⁵⁷Ni in the f7/2–p3/2 shell model with pairing and quadrupole forces, spin 5/2

⁵⁷Ni is modelled as eight protons and nine neutrons outside an inert ⁴⁰Ca core, in the finite basis of the orbits 0f7/2 and 1p3/2 at ε = 0 and 2.1 MeV. They interact only through isovector pairing of time-reversed states, with G = 0.3 MeV (so that a J = 0 pair in one orbit gains (j + ½)G), and the force −0.06 MeV·(r₁r₂/b²)² P₂(cos θ₁₂) between distinct nucleons, for oscillator orbitals of length b. Bound E, the lowest of the 975 levels with spin I = 5/2.

Bounds are rounded outwards (lower ones down, upper ones up). Gaps come from the printed numbers, and each set of other percentages is rounded to sum to 100%, counting any unlisted rest.

Diagonal elements of the interaction V, in MeV:
f7/2–f7/2, J = 0…7: −1.49, −0.23, −0.14, −0.01, 0.10, 0.15, 0.10, −0.14
f7/2–p3/2, J = 2…5: −0.17, 0.03, 0.24, −0.30 (T = 0) and −0.18, 0.09, 0.06, 0.14 (T = 1)
p3/2–p3/2, J = 0…3: −0.84, −0.05, 0.15, −0.05
Between J = 0 pairs in f7/2, p3/2, V ≈ [−1.49, −1.15; −1.15, −0.84].

Average over all determinants of protons (f7/2)⁸, neutrons (f7/2)⁸ (p3/2)¹. Pair counts times means of the unrounded V, isospin 0 then 1, are 36·(−0.0321) + 84·(−0.0015) for f7/2–f7/2 and 4·(−0.0540) + 12·0.0540 for f7/2–p3/2. With Σε = 2.1, this centroid, taken without regard to spin, is 1.25.

H is the sum over 136 pairs of V + (ε₁ + ε₂)/16, whose lowest eigenvalues, with their (J, T), are at least −2.276 (0, 1), −0.360 (1, 0), −0.304 (2, 1) and −0.303 (5, 0). So E ≥ 136·(−2.276) ≥ −309.54. By Sasaki's bound one pair state holds at most (17 − 1)/2 = 8 pairs, so filling the multiplets gives E ≥ 24·(−2.276) + 24·(−0.360) + 88·(−0.304) ≥ −90.02.

Minimizing ⟨H⟩ over two-body density matrices that obey necessary conditions gives a lower bound. Coupled to good angular momentum, the matrix has 30 entries, with ⟨I²⟩ = 35/4 (which fixes the spin only on average) and ⟨T²⟩ ≥ 3/4. D, Q and G require ⟨O†O⟩ ≥ 0 for O = aa, a†a† and a†a, and T1 and T2 require ⟨O†O + OO†⟩ ≥ 0 for a†a†a† and a†a†a, in blocks labelled by the rank and isospin of O. Where a row's optimum clearly violates a block not yet imposed, one is named.
conditions | blocks, largest size | E ≥ | gap | violated eigenvalue | time
D | 12, 3 | −168.24 | 7222% | G(1, 0): −13 | 10 ms
DQ | 24, 3 | −21.69 | 1013% | G(1, 0): −2.3 | 20 ms
DG | 28, 4 | −2.68 | 207% | Q(3, 0): −0.099 | 20 ms
DQG | 40, 4 | −1.89 | 174% | T2(1/2, 1/2): −0.087 | 30 ms
+T1 | 58, 12 | −1.89 | 174% | T2(1/2, 1/2): −0.087 | 60 ms
+T2 | 79, 34 | −0.85 | 130% | – | 0.2 s
From above, diagonalization (8,062 states, 2 s) gives 2.21. So −0.85 ≤ E ≤ 2.21 MeV, with the lower bound from the +T2 row, whose own certificate isn't printed. Gaps to that upper bound are shares of 2.36 MeV, the depth of V's lowest eigenvalue.

In the trial state, the DQG certificate's squares make up its gap of 4.10 MeV (G 87%, Q 13%). Of its 16 G blocks, these matter most. Listed, from unrounded values, are the lowest eigenvalue at the DQ optimum, the MeV lost if the block is dropped, its squares' value in the trial state, and the main transitions in its leading square.
block | eigenvalue | loss | value | transitions
(3, 0) | −2.33 | 0.98 | 1.07 | 48% f7/2→f7/2, 32% p3/2→f7/2, 17% p3/2→p3/2
(2, 0) | −0.83 | 0.56 | 0.74 | 77% p3/2→f7/2, 18% f7/2→p3/2, 4% f7/2→f7/2
(4, 0) | −0.83 | 0.21 | 0.25 | 91% p3/2→f7/2, 7% f7/2→p3/2
(5, 0) | −0.83 | 0.18 | 0.39 | 57% p3/2→f7/2, 35% f7/2→f7/2, 8% f7/2→p3/2
(1, 0) | −2.33 | 0.15 | 0.31 | 89% p3/2→p3/2, 11% f7/2→f7/2
(2, 1) | −0.07 | 0.13 | 0.18 | 79% p3/2→f7/2, 12% f7/2→f7/2, 9% p3/2→p3/2
(3, 1) | −0.47 | 0.13 | 0.35 | 46% p3/2→f7/2, 26% p3/2→p3/2, 26% f7/2→f7/2
(1, 1) | −0.54 | 0.051 | 0.20 | 77% f7/2→f7/2, 23% p3/2→p3/2

The orbits' occupations (uncertified), and the number of pairs in the fullest J = 0 isotriplet:
optimum | f7/2 | p3/2 | pairs
DQ | 12.72 | 4.28 | 15.63
DQG | 14.25 | 2.75 | 3.87
+T1 | 14.25 | 2.75 | 3.87
+T2 | 14.82 | 2.18 | 3.44
diagonalization | 14.35 | 2.65 | 2.71

The lowest level of each of these spins, with the same H, has these two lower bounds and upper bound:
I | DQG | +T2 | E ≤
1/2 | −2.05 | −1.06 | 3.16
3/2 | −2.00 | −1.00 | 0.07
5/2 | −1.89 | −0.85 | 2.21
7/2 | −1.72 | −0.60 | 1.72
9/2 | −1.48 | −0.23 | 2.90
11/2 | −1.18 | 0.23 | 3.01
13/2 | −0.81 | 0.80 | 3.32
These figures can't order I = 1/2, 5/2, 7/2 or 9/2 against I = 3/2. Above the I = 3/2 level, I = 11/2 lies at 0.16 to 4.01 and I = 13/2 lies at 0.73 to 4.32 MeV. A mixture of the I = 3/2 and 13/2 trial states has the same ⟨I²⟩ as I = 5/2 and an energy of at most 0.44, so no further positivity condition could lift that spin's bound above that energy.